An infinite flat honeycomb sheet of PbC, with a cell of 7 bohr and model ions

The sheet has two axes of 7 bohr at 120°, and each cell holds Pb at (1/3, 2/3, 0) and C at (2/3, 1/3, 0), given as two fractions of those axes and a height z in bohr. The atoms are clamped model ions, with Z = 4, r_c = 1.15 for Pb, and Z = 4, r_c = 0.74 for C. They repel as point charges, and attract an electron by −Z[erf(2r/r_c + 2) + erf(2r/r_c − 2)]/2r. Electrons, N = 8 per cell, move in all of three-dimensional space with kinetic energy p²/2 and repulsion 1/r (atomic units). Bound the ground-state energy per cell, e, in the limit of large periodic supercells.

Bounds are rounded outwards (lower ones down, upper ones up). Gaps and percentages come from the printed numbers.

From below. Replace the repulsion by erf(r/s)/r with s = 1.7, which is smaller and has a positive Fourier transform. Its energy then lies above its tangent at any reference charge (Onsager). Neutralize each ion by Gaussian clouds ∝ exp(−r²/w²), with the charges Pb 4 (w = 2.5); C 4 (w = 1.5). The electrons become independent, and a cloud of charge q adds q erf(r/√(w² + s²))/r to its ion's potential, which makes it short-ranged:

r | 0.5 | 1 | 2 | 3 | 5
Pb | 1.0 | 0.016 | −0.66 | −0.21 | −0.015
C | 0.52 | −1.5 | −0.42 | −0.082 | −0.0015

The constants per cell are −N/(s√π) = −2.655 for the electrons' self-energy, −5.622 for the clouds', and 1.159 from the leftover repulsions Σqq′ erfc(d/√(w² + w′² + s²))/d between sites at distance d. They come from these pairs, at unrounded d:

pair | d | number per cell | energy
Pb–C | 4.041 | 3 | 1.073
Pb–Pb | 7.000 | 3 | 0.080
C–C | 7.000 | 3 | 0.002
Pb–C | 8.083 | 3 | 0.004
others | – | – | 0.0001

Neumann walls can only lower the levels, so cut space at a centred slab of thickness 12. Outside it the potential exceeds −0.0037, so nothing there lies below the Fermi level, −0.0934. Each screened ion's potential is negative from the walls on, so adding its mirror images lowers the potential inside and makes it periodic. Those bands are certified with 2443 cosine and plane waves, where a Schur complement for the others costs 0.00067, and on 100 k-points, where concavity in k costs 0.014. With both allowances they sum to at least −2.678, and the occupied ones, with all but the farthest waves' part of that complement, are:

band | parity | near k = 0 | sampled range | electrons | energy
1 | even in z | −0.662 | −0.662 to −0.617 | 2 | −1.266
2 | even in z | −0.167 | −0.377 to −0.167 | 2 | −0.662
3 | even in z | −0.167 | −0.289 to −0.167 | 2 | −0.457
4 | odd in z | −0.196 | −0.196 to −0.093 | 1.98 | −0.275
5 | even in z | −0.125 | −0.125 to 0.103 | 0.02 | −0.002
The energies total −2.662. Concavity, the farthest waves and rounding take off another 0.016.

From above. Take Bloch orbitals that vanish on the walls (2292 waves, periodic parts frozen around each of 36 k-points). Confining the electric field to the slab can only raise its energy (Thomson), which bounds the electrostatics by an Ewald sum over mirror images, whose cores only repel. The freezing damps exchange at separation r by no more than a factor 1 − (r/20)², and what lies beyond is negative and dropped.

trial state | kinetic | ions and Hartree ≤ | exchange ≤ | e ≤ | time
unpolarized | 3.140 | −8.692 | −2.088 | −7.64 | 18 s

The lower bound depends on the clouds as follows, each with its own s. The sums list the three constants in the order above, and gaps are relative to the trial state's exchange energy.

clouds | s | constants + bands | e ≥ | gap to −7.64, over 2.088 | time
points (w = 0) | 2.4 | −1.881 − 7.523 + 0.205 − 1.817 | −11.02 | 162% | 7 s
Pb 4 (w = 2.5); C 4 (w = 1.5) | 1.7 | −2.655 − 5.622 + 1.159 − 2.678 | −9.80 | 103% | 7 s

At fixed clouds, s trades two losses, measured here in the best trial state: the dropped repulsion erfc(r/s)/r, mirror images included, and the energy of the density's fluctuations about its mean.

s | dropped repulsion | fluctuations | constants + bands | e ≥
0.77 | 0.188 | 3.93 | −5.862 − 6.495 + 0.733 − 0.646 | −12.27
1.2 | 0.467 | 2.01 | −3.761 − 6.122 + 0.887 − 1.263 | −10.26
1.7 | 0.950 | 1.11 | −2.655 − 5.622 + 1.159 − 2.678 | −9.80
2.1 | 1.44 | 0.754 | −2.149 − 5.219 + 1.452 − 4.116 | −10.04
2.5 | 2.02 | 0.542 | −1.805 − 4.838 + 1.812 − 5.700 | −10.54

The walls can also be moved in. The spreads are the electrons' uncertified rms z.

slab | potential outside ≥ | e ≥ (Neumann) | spread | e ≤ (Dirichlet) | spread
7 | −0.16 | −9.97 | some at the floor | −7.39 | 1.24
10 | −0.018 | −9.81 | 1.44 | −7.61 | 1.42
12 | −0.0037 | −9.80 | 1.42 | −7.64 | 1.47

So −9.80 ≤ e ≤ −7.64, a gap of 0.270 per electron. Per cell it is 103% of the trial exchange energy and 28% of the upper bound's size. Narrowing the slab to 7 costs 0.17 below and 0.25 above, and there the proved floor outside, which is not sharp, limits the Fermi level. At s = 1.7 the two losses make up 44.0% and 51.4% of the gap, and the band sum's allowances 0.7%, which leaves 3.9% for the rest.